Making a bootstrap see the offset charge of two capacitively coupled Josephson junctions

Superconducting islands 1 and 2 and the ground, 0, are joined by the junctions 1–2 and 2–0. A junction of the default area, 1, has capacitance C and Josephson energy 1, in units of e²/2C. A further capacitance C joins each of 1–0 and 2–0. H = 4(n − g)ᵀc⁻¹(n − g) + V, where c is the capacitance matrix in units of C, nⱼ = −i ∂/∂φⱼ counts Cooper pairs, with no cut-off, the offset charges are g = (0.5, 0.5), and
  V = −cos φ₂ − cos(φ₁ − φ₂).
Bound the ground energy E₀.

Bounds, including those on the charging energy, ε and the shift, are rounded outwards (lower ones down, upper ones up). Gaps and percentages come from the printed numbers.

Here c = [2, −1; −1, 3], so the charging energy at g = 0 is 2.4n₁² + 1.6n₁n₂ + 1.6n₂². With the offsets it is 2.4n₁² + 1.6n₁n₂ + 1.6n₂² − 3.2n₁ − 2.4n₂ + 1.4. With uⱼ = exp(iφⱼ), n − g has the same commutators as n, so squares alone can't prove more than the ground energy at g = 0. But charges are integers, which makes each of these products P nonnegative:
  n₁(n₁ − 1), n₂(n₂ − 1), (n₁ + n₂ − 1)(n₁ + n₂ − 2), (n₁ − n₂)(n₁ − n₂ − 1)

Subtracting
  1.4n₁(n₁ − 1)
leaves the charging energy n₁² + 1.6n₁n₂ + 1.6n₂² − 1.8n₁ − 2.4n₂ + 1.4, which is at least 0.35 for all real n. Its offset can only raise the energy, so E₀ ≥ 0.35 + min ε, where ε is the local energy of any exp F under n₁² + 1.6n₁n₂ + 1.6n₂² + V. Take
  F = 0.36 cos φ₂ + 0.46 cos(φ₁ − φ₂)
  ∂₁F = −0.46 sin(φ₁ − φ₂)
  ∂₂F = −0.36 sin φ₂ + 0.46 sin(φ₁ − φ₂)
  ε = −0.20948 − 0.13248 cos φ₁ − 0.424 cos φ₂ − 0.54 cos(φ₁ − φ₂) + 0.10368 cos 2φ₂ + 0.13248 cos(φ₁ − 2φ₂) + 0.1058 cos(2φ₁ − 2φ₂)
A sum of squares proves ε ≥ −1.03, so E₀ ≥ −0.68. With more harmonics,
  F = 0.17 cos φ₁ + 0.44 cos φ₂ + 0.67 cos(φ₁ − φ₂) − 0.02 cos 2φ₂ − 0.02 cos(φ₁ − 2φ₂) − 0.03 cos(2φ₁ − 2φ₂)
  ε = −0.3977 − 0.06992 cos φ₁ − 0.2665 cos φ₂ + 0.01253 cos 2φ₁ + 0.08128 cos(φ₁ + φ₂) − 0.32852 cos(φ₁ − φ₂) + 0.02484 cos 2φ₂ + 0.0439 cos(2φ₁ − φ₂) − 0.00544 cos(φ₁ + 2φ₂) + 0.15932 cos(φ₁ − 2φ₂) − 0.02816 cos 3φ₂ + 0.10649 cos(2φ₁ − 2φ₂) − 0.04256 cos(φ₁ − 3φ₂) + 0.00128 cos 4φ₂ − 0.00204 cos(3φ₁ − 2φ₂) − 0.04524 cos(2φ₁ − 3φ₂) + 0.00192 cos(φ₁ − 4φ₂) − 0.0402 cos(3φ₁ − 3φ₂) + 0.00276 cos(2φ₁ − 4φ₂) + 0.00216 cos(3φ₁ − 4φ₂) + 0.0018 cos(4φ₁ − 4φ₂)
Now ε ≥ −0.81, so E₀ ≥ −0.46. On the charge states (0, 0), (0, 1), (0, 2), (1, 0), (1, 1),
  H = [1.4, −0.5, 0, 0, 0; −0.5, 0.6, −0.5, −0.5, 0; 0, −0.5, 3, 0, −0.5; 0, −0.5, 0, 0.6, −0.5; 0, 0, −0.5, −0.5, 1.4],
and the vector (0.33, 1, 0.22, 0.93, 0.37) gives E₀ ≤ −0.13.

Level L imposes ⟨O†O⟩ ≥ 0 on products of up to L of V's exponentials, or up to L − 1 and one charge, and ⟨O†PO⟩ ≥ 0 on products of up to L − 1. The duals are checked exactly. The gap is the distance to the best upper bound, relative to the shift E₀(g) − E₀(0) ≈ 0.219.

L | free moments | lower bound without P | with P | gap | seconds
1 | 15 | −0.70 | −0.54 | 1.3 | 0.03
2 | 67 | −0.489 | −0.276 | 0.099 | 0.1
3 | 167 | −0.4745 | −0.2575 | 0.014 | 2
4 | 315 | −0.47359 | −0.25496 | 0.0025 | 17

A trial state with all |nⱼ| ≤ 15 gives E₀ ≤ −0.25442. At g = 0, the last bound without P and a similar trial state put E₀(0) in [−0.47359, −0.47353], so the shift lies in [0.21857, 0.21917]. At level 2 the heaviest term with P is about 1.2 O†PO, with P = n₁(n₁ − 1) and O ≈ 1 − 0.1u₁u₂⁻¹ − 0.1u₁⁻¹u₂, rounded to tenths and without any smaller terms.

kept at level 3 (selected cases) | lower bound | part of the full gain
no P | −0.4745 | 0%
only ⟨P⟩ ≥ 0 | −0.3383 | 62.8%
⟨O†PO⟩ with up to one exponential | −0.2646 | 96.7%
only single islands' P | −0.2575 | 100%
only P = n₁(n₁ − 1) | −0.2681 | 95.1%
only P = n₂(n₂ − 1) | −0.3980 | 35.3%
only P = (n₁ + n₂ − 1)(n₁ + n₂ − 2) | −0.4745 | 0%
everything | −0.2575 | 100%

The last optimum without P has ⟨n⟩ = g, and its least ⟨P⟩ is ⟨n₁(n₁ − 1)⟩ = −0.17, which no integer charge allows.

As the first offset varies, with the products P shifted to follow it:

g₁ | E₀, from level 3 and a trial state
0 | [−0.37800, −0.37714]
0.1 | [−0.36909, −0.36814]
0.2 | [−0.3437, −0.3425]
0.3 | [−0.3071, −0.3056]
0.4 | [−0.2725, −0.2699]